Bose–Hubbard model on the plane of coupled ladders at fixed chemical potential: moment bootstrap

Each site of the infinite plane of coupled ladders (a square lattice whose horizontal bonds are, column by column, rungs and links) holds any number of bosons, n = b†b. A site has 2 leg bonds, 1 rung bond and 1 link bond.
H = −Σ_leg (b_i†b_j + h.c.) − ½ Σ_rung (b_i†b_j + h.c.) − ½ Σ_link (b_i†b_j + h.c.) + 10 Σ n_i(n_i − 1) − 8 Σ n_i.
Bound e, the lowest energy per site over all particle numbers.

Bounds and proved ranges are rounded outwards (lower ends down, upper ends up). Gaps come from the rounded bounds.

For a first lower bound, dropping (b_i − b_j)†(b_i − b_j) ≥ 0 from every bond leaves 10n(n − 1) − 11n on each site. For n = 0, 1, 2, … this convex function starts 0, −11, −2, 27, so e ≥ −11.

Trial states give the upper bounds −8 from mean-field theory, which has n = 1; −8.1492 from a product of clusters of 4 sites. A pair gas starts from n = 1 everywhere, with energy −8. Exciting a bond to the normalized first-order correction to its two sites costs Δ = 20, with matrix element τ = 2, 1 and 1 on leg, rung and link bonds. Let ψ be the square root of a distribution that excites disjoint bonds with weight y² each, y = 0.096, 0.048 and 0.048. As ψ ≥ 0 and no off-diagonal element of H is positive, other hops can be dropped, and a bond that is excited with probability w adds at most w(Δ − 2τ/y). The monomer–dimer recursion gives w ≥ 0.008890, 0.002207 and 0.002207. With 1, 1/2 and 1/2 bonds per site that adds at most −0.2404, so e ≤ −8.2404.

The bootstrap works with the moments of a large periodic lattice's ground state, which stays a ground state when averaged over the space group, complex conjugation and the global phase. Let 1 be a neighbour of site 0 across a leg bond, 2 be a neighbour across a rung bond and 3 be a neighbour across a link bond, and average over the choices. Then
e = −8⟨n⟩ + 10⟨b†²b²⟩ − 2⟨b₀†b₁⟩ − ½⟨b₀†b₂⟩ − ½⟨b₀†b₃⟩.
Minimizing this under constraints that the ground state obeys gives a lower bound. For any operators O, the matrix ⟨O†O′⟩ is positive (positivity), and ⟨[H, O]⟩ = 0 (stationarity). As no O can lower the energy, the matrix G(O, O′) = ½⟨O†[H, O′] + O′†[H, O]⟩ is positive too (stability). For example,
G(b, b) = 8⟨n⟩ − 20⟨b†²b²⟩ + 2⟨b₀†b₁⟩ + ½⟨b₀†b₂⟩ + ½⟨b₀†b₃⟩
G(b†, b†) = −8 + 32⟨n⟩ + 20⟨b†²b²⟩ − 2⟨b₀†b₁⟩ − ½⟨b₀†b₂⟩ − ½⟨b₀†b₃⟩
G(n, n) = 2⟨b₀†b₁⟩ + ½⟨b₀†b₂⟩ + ½⟨b₀†b₃⟩
G(b², b²) = −4⟨b†²b²⟩ − 40⟨b†³b³⟩ + 4⟨b₀†²b₀b₁⟩ + ⟨b₀†²b₀b₂⟩ + ⟨b₀†²b₀b₃⟩
G(b†b², b†b²) = −12⟨b†²b²⟩ − 52⟨b†³b³⟩ − 20⟨b†⁴b⁴⟩ + 4⟨b₀†²b₀b₁⟩ + ⟨b₀†²b₀b₂⟩ + ⟨b₀†²b₀b₃⟩ + 2⟨b₀†³b₀²b₁⟩ + ½⟨b₀†³b₀²b₂⟩ + ½⟨b₀†³b₀²b₃⟩
G(b†², b†²) = 8 + 256⟨n⟩ + 244⟨b†²b²⟩ + 40⟨b†³b³⟩ − 8⟨b₀†b₁⟩ − 2⟨b₀†b₂⟩ − 2⟨b₀†b₃⟩ − 4⟨b₀†²b₀b₁⟩ − ⟨b₀†²b₀b₂⟩ − ⟨b₀†²b₀b₃⟩
G(b, b†b²) = −12⟨b†²b²⟩ − 20⟨b†³b³⟩ + 2⟨b₀†²b₀b₁⟩ + ½⟨b₀†²b₀b₂⟩ + ½⟨b₀†²b₀b₃⟩

The first rung is positivity for the operators 1, b₀², b₀³, and b, b† and n on site 0 and its 4 neighbours. Later rungs add stationarity and stability, which grow with the moments in use, and these groups of operators with their adjoints (not counting any that the first rung has):
hops (8 operators): b_i†b_j, n_j on bonds at site 0
far (40 operators): b within three steps
two-step (28 operators): b_i†b_k for two-step paths that contain site 0
cubics (42 operators): b_i, n_i b_i, n_i b_j, b_i†b_j² on the hops' bonds
pairs (17 operators): b_i², b_i b_j there
quartics (25 operators): b_i†²b_i², b_i†²b_i b_j, n_i n_j there
integers: ⟨O†(n₀ − m)(n₀ − m − 1)O′⟩ is positive, for m = 0…3 and O of degree 2 or less
Each dual certificate is checked in interval arithmetic. Its residual is controlled by a priori bounds ⟨b†ᵏbᵏ⟩ ≤ 1.6, 0.86, 0.22, 0.097, … for k = 1, 2, …, which follow from G(bᵏ, bᵏ) ≥ 0.

Each row keeps the earlier constraints. Where there was a choice, the first column shows the gap that each candidate would leave, and the best was taken. Gaps to −8.2404 are relative to the size of the best trial state's retained hopping energy, which is 0.462.
gap if added | added | moments | largest matrix | e ≥ | gap | seconds (other candidates excluded)
– | first rung | 17 | 6 | −11.0251 | 603% | 0.03
– | stationarity and stability | 31 | 6 | −11.0251 | 603% | 0.03
hops 82%, far 603%, two-step 349%, cubics 73%, pairs 603%, quartics 509%, integers 597% | cubics | 151 | 26 | −8.5777 | 73% | 0.08
hops 37%, far 62%, two-step 54%, pairs 68%, quartics 37%, integers 32% | integers | 226 | 26 | −8.3900 | 32% | 0.2
hops 30%, far 13%, two-step 32%, pairs 32%, quartics 32% | far | 446 | 46 | −8.2991 | 13% | 0.8
hops 12%, two-step 13%, pairs 12%, quartics 12% | hops | 507 | 46 | −8.2964 | 12% | 2
two-step 10%, pairs 12%*, quartics 9.3% | quartics | 1863 | 46 | −8.2834 | 9.3% | 11
two-step 6.8%, pairs 9.2% | two-step | 2055 | 67 | −8.2719 | 6.8% | 18
– | pairs | 2055 | 67 | −8.2718 | 6.8% | 21
The last rung has 244 stationarity equations. Its gap is 53% without stability, 15% without cubics, 13% without far, 10% without hops, 10%* without quartics, 9.2% without two-step, 6.9% without stationarity, 6.9% without integers and still 6.8% without pairs. An asterisk means that the solver stalled short of the optimum, and the entry is the best that was certified with those constraints or some of them.

Some optimal moments of the first and last rungs follow. They are uncertified, and quantities at an optimum use their unrounded values. Extremizing a moment on the last rung, with the energy held below the best trial state's, proves a range for it. A dash marks a first-rung moment that isn't in e, or a range that wasn't calculated.
moment | first rung | last rung | proved range
⟨n⟩ | 1.050 | 1.000 | 0.985 to 1.006
⟨b†²b²⟩ | 0.053 | 0.033 | 0.021 to 0.043
⟨b₀†b₁⟩ | 1.050 | 0.231 | 0.181 to 0.271
⟨b₀†b₂⟩ | 1.050 | 0.146 | –
⟨b₀†b₃⟩ | 1.050 | 0.146 | –
⟨n₀n₁⟩ | – | 0.988 | –
⟨b†³b³⟩ | – | 0.0003 | –
At the last optimum, G(b, b†b²)² ≤ G(b, b) G(b†b², b†b²) reads 0.0886² ≤ 7.94 × 0.222. The bounds leave open whether the density is exactly 1. In all, −8.2718 ≤ e ≤ −8.2404. Fitted to the last rung's moments, the operator A ≈ b₀ + 19n₀b₀ − 1.86 Σ_leg b_j − 1.04 Σ_rung b_j − 1.04 Σ_link b_j − 0.073n₀ Σ_leg b_j + 0.063n₀ Σ_rung b_j + 0.063n₀ Σ_link b_j − 1.45 Σ_leg n_j b_j − 0.57 Σ_rung n_j b_j − 0.57 Σ_link n_j b_j has ⟨A†A⟩ = 0.026 before rounding, against 1.0 for its first term alone, so its square is a nearly tight constraint.

With stationarity, stability, cubics, integers and far added, at other chemical potentials:
coefficient of Σ n | e ≥ | trial state's e | ⟨n⟩
2 | −0.197 | −0.117 | 0.12 to 0.40
−3 | −3.37 | −3.24 | 0.76 to 1.01
−13 | −13.38 | −13.24 | 0.99 to 1.20
−18 | −19.90 | −19.13 | 1.16 to 1.72